Ground state of 5 particles with the Riesz repulsion 1/r² on a prolate spheroid

5 identical classical particles lie on the spheroid ρ² + (z/3)² = 1 (ρ is the distance from the z axis). Each of the 10 pairs adds v = 1/r², with r the straight-line distance. Enclose the lowest energy E₀ over all configurations.

Bounds, including the cost of any other n, are rounded outwards (lower ones down, upper ones up) after allowing for numerical error, which can move even a round value. Gaps come from the printed bounds.

The tangent in r² at r = 4.74 gives v ≥ 0.089017 − 0.0019811r² (rounded outwards). All points lie in a ball of squared radius 9, so Σ_pairs r² ≤ 225, and E₀ ≥ 0.444. A regular 5-gon at ρ = 1 has the distances 1.176, 1.902. Unrounded, they give v = 0.724, 0.276, so E₀ ≤ 5.01.

The best of 600 numerical descents (point group C2), with its particles grouped by place on the meridian, and with distances and energies from the unrounded positions:
particles | ρ | z | azimuths φ (°) | nearest r
1 | 0.115 | 2.98 | 0 | 2.056
1 | 0.916 | 1.202 | 183 | 2.056
1 | 1 | 0 | 29 | 2.223
1 | 0.916 | −1.202 | 234 | 2.056
1 | 0.115 | −2.98 | 57 | 2.056
Pairs between rows add 0.23661 (1 with 2), 0.10318 (1 with 3), 0.05416 (1 with 4), 0.02814 (1 with 5), 0.20236 (2 with 3), 0.15667 (2 with 4), 0.05416 (2 with 5), 0.20236 (3 with 4), 0.10318 (3 with 5), 0.23661 (4 with 5). The total, verified and rounded up, gives E₀ ≤ 1.3775.

Let K(x, x′) = Σ_m K_m(s, s′) cos m(φ − φ′), s being the place on the meridian. If each K_m is a positive semidefinite form in a few functions of s, then Σ_ij K, with i = j included, is a sum of squares. Subtracting it and sharing the one-body terms among the pairs gives E₀ ≥ 10 min [v − 2K(x, x′) + W(x) + W(x′)] with W = −K(x, x)/4. With functions adapted to the trial configuration above, a semidefinite program picks K at sampled positions, and the minimum is then bounded rigorously on small cells that cover all positions. Its dual, the relaxed optimum, is a pair distribution that no configuration need have. The table gives its (uncertified) particle count and mean z in zones cut midway between the rows above. Gaps are relative to 5a|v′(a)| = 2.36, with a = 2.06 the median nearest distance.
functions for m = 0, 1, … | relaxed optimum | lower bound | gap | seconds
4 | 1.46 at 2.95, 0.33 at 0.79, 1.44 at 0.01, 0.33 at −0.82, 1.44 at −2.95 | 1.110 | 11% | 4.7
5 2 | 1.18 at 2.9, 0.99 at 0.9, 0.72 at −0.05, 0.93 at −0.91, 1.18 at −2.89 | 1.3357 | 1.8% | 6.0
7 4 1 | 0.98 at 2.99, 1.1 at 1.15, 0.86 at −0.02, 1.07 at −1.16, 0.99 at −2.99 | 1.3608 | 0.71% | 6.8
9 6 4 2 | 1 at 2.98, 1.19 at 1.07, 0.62 at ≈0, 1.19 at −1.07, 1 at −2.98 | 1.3726 | 0.21% | 7.3
12 10 8 5 3 1 | 1 at 2.98, 1.05 at 1.13, 0.91 at ≈0, 1.04 at −1.13, 1 at −2.98 | 1.3758 | 0.072% | 8.2

Of the best kernel's gap of 0.0017 (with shares from unrounded values), 15% is the trial's Σ_ij K, led by m = 3 (11%). Passing from sampled positions to whole cells loses 20%, and the rest is pairs above the minimum.

The number n of particles with |z| < 3 cos(π/4) ≈ 2.121 is 3 in the trial and 3 in the best kernel's relaxed optimum. Once n is fixed, pairs with two, one or no particles there can have separate minima. For n = 3 a new kernel gives 3 × 0.1316676 + 6 × 0.1417687 + 1 × 0.1276384 ≥ 1.3732. One more kernel is made for n = 0 to 2 together and one for n = 4 to 5 together (28 s in all), and each n takes the best bound from any kernel, the earlier ones included:
n | E, at least
0 | 2.0459
1 | 1.7837
2 | 1.5380
3 | 1.3758
4 | 1.5179
5 | 1.6023
Every ground state thus has n = 3, and any other n costs at least 0.14 more. In all, 1.3758 ≤ E₀ ≤ 1.3775, a gap of 0.072% against the tangent's 40%.